Slicing a valley into transverse oscillators

(a) A particle in two dimensions has H = −∇² + V with V = x⁴/2 − x + 4(y − x²/2)² (ħ²/2m = 1). E₀ is its lowest energy. Bound E₀ from below by solving for y at fixed x, and from above by a trial state.
(b) As in (a), with V = 2x⁴ − x + 4(y − x²/2)².

Bounds are rounded outwards (lower ones down, upper ones up). Gaps and percentages come from the rounded numbers as printed.

(a) At fixed x the y oscillator has energy at least 2. So E₀ is at least the lowest level of a particle on the line, for which now V = x⁴/2 − x + 2. For real W(x), integrating ‖ψ′ + Wψ‖² by parts gives H = A†A + U, with A = d/dx + W and U = V + W′ − W². As A†A ≥ 0, E₀ ≥ inf U, and a number lies under U if the difference can be written with no negative term.

With W = ax², U = (1/2 − a²)x⁴ + (2a − 1)x + 2, and inf U is largest near a = 0.500. For W = x²/2,
  W′ = x and W² = x⁴/4
  U = x⁴/4 + 2
  U − 2 = x⁴/4 ≥ 0
so E₀ ≥ 2.

With W = bx + a, U = x⁴/2 − b²x² − (2ab + 1)x − a² + b + 2, and inf U is largest near a = −0.537 and b = 0.932. For W = x − 1/2,
  W′ = 1 and W² = x² − x + 1/4
  U = x⁴/2 − x² + 11/4
  U − 9/4 = x⁴/2 − x² + 1/2 = (1/2)(x² − 1)² ≥ 0
so E₀ ≥ 9/4 = 2.25.

With W = kx² + bx + a, U = (1/2 − k²)x⁴ − 2bkx³ − (2ak + b²)x² + (−2ab + 2k − 1)x − a² + b + 2, and inf U is largest near a = −0.407, b = 0.714 and k = 0.318. For W = 3x²/8 + 5x/8 − 3/8,
  W′ = 3x/4 + 5/8 and W² = 9x⁴/64 + 15x³/32 + 7x²/64 − 15x/32 + 9/64
  U = 23x⁴/64 − 15x³/32 − 7x²/64 + 7x/32 + 159/64
  U − 19/8 = (23/64)(x² − 15x/23 − 1/2)² + (1/320)(x − 5/2)² + 173x²/1840 ≥ 0
so E₀ ≥ 19/8 > 2.37.

Upper bound, in the plane. Under ψ², let x and y − κx²/2 be independent Gaussians with variances α and β, and means x₀ and 0. The Gaussian has ⟨H⟩ = 1/(4α) + 1/(4β) + κ²(x₀² + α)/(4β) + x₀⁴/2 + 3x₀²α + 3α²/2 − x₀ + 4β + (1 − κ)²(x₀⁴ + 6x₀²α + 3α²), and α = 1/3, β = 1/4, κ = 1/2 and x₀ = 1/4 give E₀ ≤ 3/4 + 1 + 19/192 − 29/1536 + 1 + 355/3072 = 9049/3072 < 2.95.

So 2.37 ≤ E₀ ≤ 2.95, a gap of 17% of the zero-point energy (3.45). Numerically (uncertified) E₀ ≈ 2.856. On the same scale the lower bounds 2.00, 2.25 and 2.37 miss it by 25%, 18% and 14%, and the upper by 2.7%. The problem on the line has its level near 2.639, so slicing causes 45% of the best lower bound's miss.

(b) At fixed x the y oscillator has energy at least 2. So E₀ is at least the lowest level of a particle on the line, for which now V = 2x⁴ − x + 2.

With W = ax, U = 2x⁴ − a²x² − x + a + 2, and inf U is largest near a = 1.07. For W = x,
  W′ = 1 and W² = x²
  U = 2x⁴ − x² − x + 3
  U − 9/4 = 2x⁴ − x² − x + 3/4 = 2(x² − 1/2)² + (x − 1/2)² ≥ 0
so E₀ ≥ 9/4 = 2.25.

With W = bx + a, U = 2x⁴ − b²x² − (2ab + 1)x − a² + b + 2, and inf U is largest near a = −0.373 and b = 1.34. For W = 4x/3 − 1/3,
  W′ = 4/3 and W² = 16x²/9 − 8x/9 + 1/9
  U = 2x⁴ − 16x²/9 − x/9 + 29/9
  U − 27/10 = 2x⁴ − 16x²/9 − x/9 + 47/90 = 2(x² − 1/2)² + (2/9)(x − 1/4)² + 1/120 ≥ 0
so E₀ ≥ 27/10 = 2.7.

Upper bound, in the plane. The Gaussian has ⟨H⟩ = 1/(4α) + 1/(4β) + κ²(x₀² + α)/(4β) + 2x₀⁴ + 12x₀²α + 6α² − x₀ + 4β + (1 − κ)²(x₀⁴ + 6x₀²α + 3α²), and α = 1/4, β = 1/4, κ = 1/2 and x₀ = 1/8 give E₀ ≤ 1 + 1 + 17/256 + 609/2048 + 1 + 865/16384 = 55977/16384 < 3.42.

So 2.70 ≤ E₀ ≤ 3.42, a gap of 19% of the zero-point energy (3.73). Numerically (uncertified) E₀ ≈ 3.350. On the same scale the lower bounds 2.25 and 2.70 miss it by 29% and 17%, and the upper by 1.9%. The problem on the line has its level near 3.254, so slicing causes 15% of the best lower bound's miss.